Critical couplings of the well r²e^(−r²), from Birman–Schwinger traces

In the continuum in three dimensions, H = −∇² − g v(r) (ħ = 1, mass ½), with v(r) = r²e^(−r²). Bound states with ℓ = 0 appear at couplings g₁ < g₂ < …. Bound the first two from the sums Tₙ = Σⱼ gⱼ⁻ⁿ, then repeat for ℓ = 1 and for ℓ = 2.

Bounds are rounded outwards (lower ones down, upper ones up). Percentages come from the printed numbers.

At zero energy the radial function is f, with f″ + 2f′/r = −g v f and f(0) = 1. It decays when the Jost function D(g) = f(∞) vanishes. Expanding f = Σ(−g)ⁿfₙ gives f₀ = 1 and fₙ₊₁(r) = ∫₀^r s v(s) [1 − s/r] fₙ(s) ds, and these nested integrals were enclosed with piecewise Taylor polynomials in 0.2 s. With D = Σ(−g)ⁿdₙ:

d₁ = ∫ r v dr = 1/2 = 0.5
d₂ ≈ 0.04023784, d₃ ≈ 0.001299393, d₄ ≈ 0.00002257230

Decimals are shown rounded, and later steps use unrounded values. D is the determinant Π(1 − g/gⱼ) of a positive kernel, so T₁ = d₁, T₂ = d₁T₁ − 2d₂, and so on by Newton's identities:

T₂ ≈ 0.2500000 − 0.08047569 ≈ 0.1695243
T₃ ≈ 0.084762156 − 0.020118922 + 0.003898180 ≈ 0.06854141
T₄ ≈ 0.03427071 − 0.006821293 + 0.0006496967 − 0.00009028921 ≈ 0.02800882

Positivity means Tₙ^(−1/n) < g₁ < Tₙ₋₁/Tₙ. By Bonferroni's inequalities, the first zero of D cut off at order n is a lower bound for odd n and an upper one for even n. A validated node count gives 2.4444964 < g₁ < 2.4444965, and brackets give each printed bound's relative error, from the middle of that interval.

n | Tₙ^(−1/n) | Tₙ₋₁/Tₙ | zero at order n
1 | 2.00 (18%) | none | 2.00 (18%)
2 | 2.428 (0.67%) | 2.95 (21%) | 2.505 (2.5%)
3 | 2.44351 (0.040%) | 2.474 (1.2%) | 2.4420 (0.10%)
4 | 2.444422 (0.0030%) | 2.4472 (0.11%) | 2.444561 (0.0026%)

Four traces also define a 2×2 Ritz problem, (T₁ − gT₂)(T₃ − gT₄) = (T₂ − gT₃)², or g² − 47.46145g + 110.0921 = 0. Its roots G₁ ≈ 2.44563 and G₂ ≈ 45.016 give g₁ ≤ 2.4457, 2.2 times closer than T₃/T₄, and g₂ ≤ 45.1. Taking G₂⁻⁴ ≈ 2.44×10⁻⁷ out of T₄ raises that trace's bound from 2.444422 to g₁ ≥ 2.444427, which removes 6.7% of its error. Taking G₁⁻² ≈ 0.167193 out of T₂ gives g₂ ≥ 20.7, which is 12% below the node count's g₂ ≈ 23.424.

For ℓ = 1, the kernel is [1 − (s/r)³]/3:
d₁ = ∫ r v dr/3 = 1/6 ≈ 0.1666667
d₂ ≈ 0.008465469, d₃ ≈ 0.0002052812, d₄ ≈ 2.903065×10⁻⁶
T₂ ≈ 0.02777778 − 0.01693094 ≈ 0.01084684
T₃ ≈ 0.001807807 − 0.001410912 + 0.0006158436 ≈ 0.001012739
T₄ ≈ 0.000168789773 − 0.000091823585 + 0.000034213531 − 0.000011612261 ≈ 0.00009956746
Then g² − 103.2067g + 940.8153 = 0, so 10.011 ≤ g₁ ≤ 10.106 and, from T₂, 30.8 ≤ g₂ ≤ 93.2.

For ℓ = 2, the kernel is [1 − (s/r)⁵]/5:
d₁ = ∫ r v dr/5 = 0.1
d₂ ≈ 0.003667018, d₃ ≈ 0.00007033809, d₄ ≈ 8.300049×10⁻⁷
T₂ ≈ 0.01000000 − 0.007334036 ≈ 0.002665964
T₃ ≈ 0.0002665964 − 0.0003667018 + 0.0002110143 ≈ 0.0001109089
T₄ ≈ 0.000011090891 − 9.776138×10⁻⁶ + 7.033809×10⁻⁶ − 3.320020×10⁻⁶ ≈ 5.028542×10⁻⁶
Then g² − 187.4672g + 3604.587 = 0, so 21.11 ≤ g₁ ≤ 21.76 and, from T₂, 42.5 ≤ g₂ ≤ 166.

In these two cases node counts give g₁ ≈ 10.023 and 21.226, and g₂ ≈ 38.415 and 57.017, so g₂/g₁ goes from 9.58 to 3.83 and 2.69. Bargmann's 1/T₁ now falls short of g₁ by 40% and 53%, and T₂^(−1/2) by 4.2% and 8.8%. These intervals don't order the second ℓ = 0 level and the first ℓ = 2 level, which the node count puts at g ≈ 23.424 and 21.226.